Random springs in a harmonic diamond lattice: the zero-point energy

Atoms of mass 1 on the infinite diamond lattice have one displacement x each. A site has 4 neighbours. A bond costs ½K(x_i − x_j)², with K = 1, and each site has a tether ½x². Independently, with probability 2/3, each bond has its stiffness multiplied by 1/4.
Bound the quantum ground-state energy per atom, e, with ħ = 1.

Bounds and ranges, including those in percent, are rounded outwards (lower ends down, upper ends up). Gaps and other percentages come from the printed bounds.

Let ξ = 1 or 1/4 be the factor on a bond's stiffness, so that ξ_k = ⟨ξᵏ⟩ = 1/2, 3/8, 11/32, 43/128. With D the force-constant matrix in mass-weighted coordinates, e = ½ tr √D per atom. This is 1.093184 to 1.093185 if every ξ = 1, and 0.701377 to 0.701378 if every ξ = 1/4. It is jointly concave in the ξ's and, as a trace norm, jointly convex in their square roots. By Jensen's inequality, the uniform crystal with ξ = 1/2 gives e ≤ 0.8532, and that with ξ = 4/9 = ⟨√ξ⟩² gives e ≥ 0.8219. Raising one ξ lowers D^(−1/2), and with it the slope of e in any other, so e is also concave in the probability. Two pure domains thus give e ≥ 1/3 × 1.093184 + 2/3 × 0.701377 ≥ 0.8319.

At most μ₀ = 1 mode per atom can have ω > 0. The moments μ_k = tr Dᵏ per atom are sums over closed walks on the springs. Staying on one has the weight K(1/m_i + 1/m_j), and stepping to another at the same atom ±K/m (a tether is a spring with one end fixed). Using one bond j times brings a factor ξ_j:
μ₁ = 1 + 4ξ₁ = 3
μ₂ = 1 + 8ξ₁ + 8ξ₂ + 12ξ₁² = 11
μ₃ = 1 + 12ξ₁ + 24ξ₂ + 36ξ₁² + 16ξ₃ + 72ξ₁ξ₂ + 24ξ₁³ = 47
μ₄ = 1 + 16ξ₁ + 48ξ₂ + 72ξ₁² + 64ξ₃ + 288ξ₁ξ₂ + 96ξ₁³ + 32ξ₄ + 192ξ₁ξ₃ + 108ξ₂² + 312ξ₁²ξ₂ + 24ξ₁⁴ = 3563/16

Now 2e sums ω over the modes, and μ_k sums ω²ᵏ. By Hölder's inequality, e ≤ ½√(μ₀μ₁) ≤ 0.8661 and e ≥ ½√(μ₁³/μ₂) ≥ 0.7833. Polynomials that are nonnegative for ω ≥ 0 and have no odd power beyond ω, summed over the modes, do better:
(ω − 1.5)²(ω − 2.5)²(ω² + 8ω + 19.75) = ω⁶ − 20.75ω⁴ + 238.1875ω² − 480ω + 277.734375 ≥ 0, so 960e ≤ 277.734375μ₀ + 238.1875μ₁ − 20.75μ₂ + μ₃, or e ≤ 0.8449.
ω(ω − 1.5)²(ω − 2.5)²(316ω³ + 2528ω² + 7201ω + 7680) = 316ω⁸ − 5597ω⁶ + 36387.25ω⁴ − 129135.9375ω² + 108000ω ≥ 0, so 216000e ≥ 129135.9375μ₁ − 36387.25μ₂ + 5597μ₃ − 316μ₄, or e ≥ 0.8325.

Such polynomials with n double roots need the moments up to μ_2n, and the best roots are Gauss nodes. The moments are exact, from an expansion in the fluctuations of ξ with the listed number of terms.
n | μ_2n/μ_(2n−1) | terms | e ≥ | e ≤ | gap/upper bound | seconds from n − 1 to n
2 | 4.74 | 115 | 0.8356 | 0.8441 | 1.0% | 0.002
3 | 5.32 | 923 | 0.84180 | 0.84302 | 0.14% | 0.005
4 | 5.66 | 7090 | 0.842694 | 0.842907 | 0.025% | 0.02
5 | 5.89 | 53686 | 0.842854 | 0.842893 | 0.0046% | 0.2
6 | 6.06 | 402304 | 0.842882 | 0.842891 | 0.0011% | 2
In all, 0.842882 ≤ e ≤ 0.842891.

The random mixture lies 1.310% to 1.312% above two pure domains. At other probabilities, with n = 6:
probability | μ₁ | μ₂ | e ≥ | e ≤ | excess over domains
0.1 | 4.7 | 25.9175 | 1.058210 | 1.058224 | 0.399% to 0.401%
0.25 | 4.25 | 21.546875 | 1.004137 | 1.004150 | 0.894% to 0.897%
0.5 | 3.5 | 14.9375 | 0.909407 | 0.909417 | 1.351% to 1.353%
0.75 | 2.75 | 9.171875 | 0.808574 | 0.808581 | 1.156% to 1.158%
0.9 | 2.3 | 6.1175 | 0.745030 | 0.745034 | 0.603% to 0.605%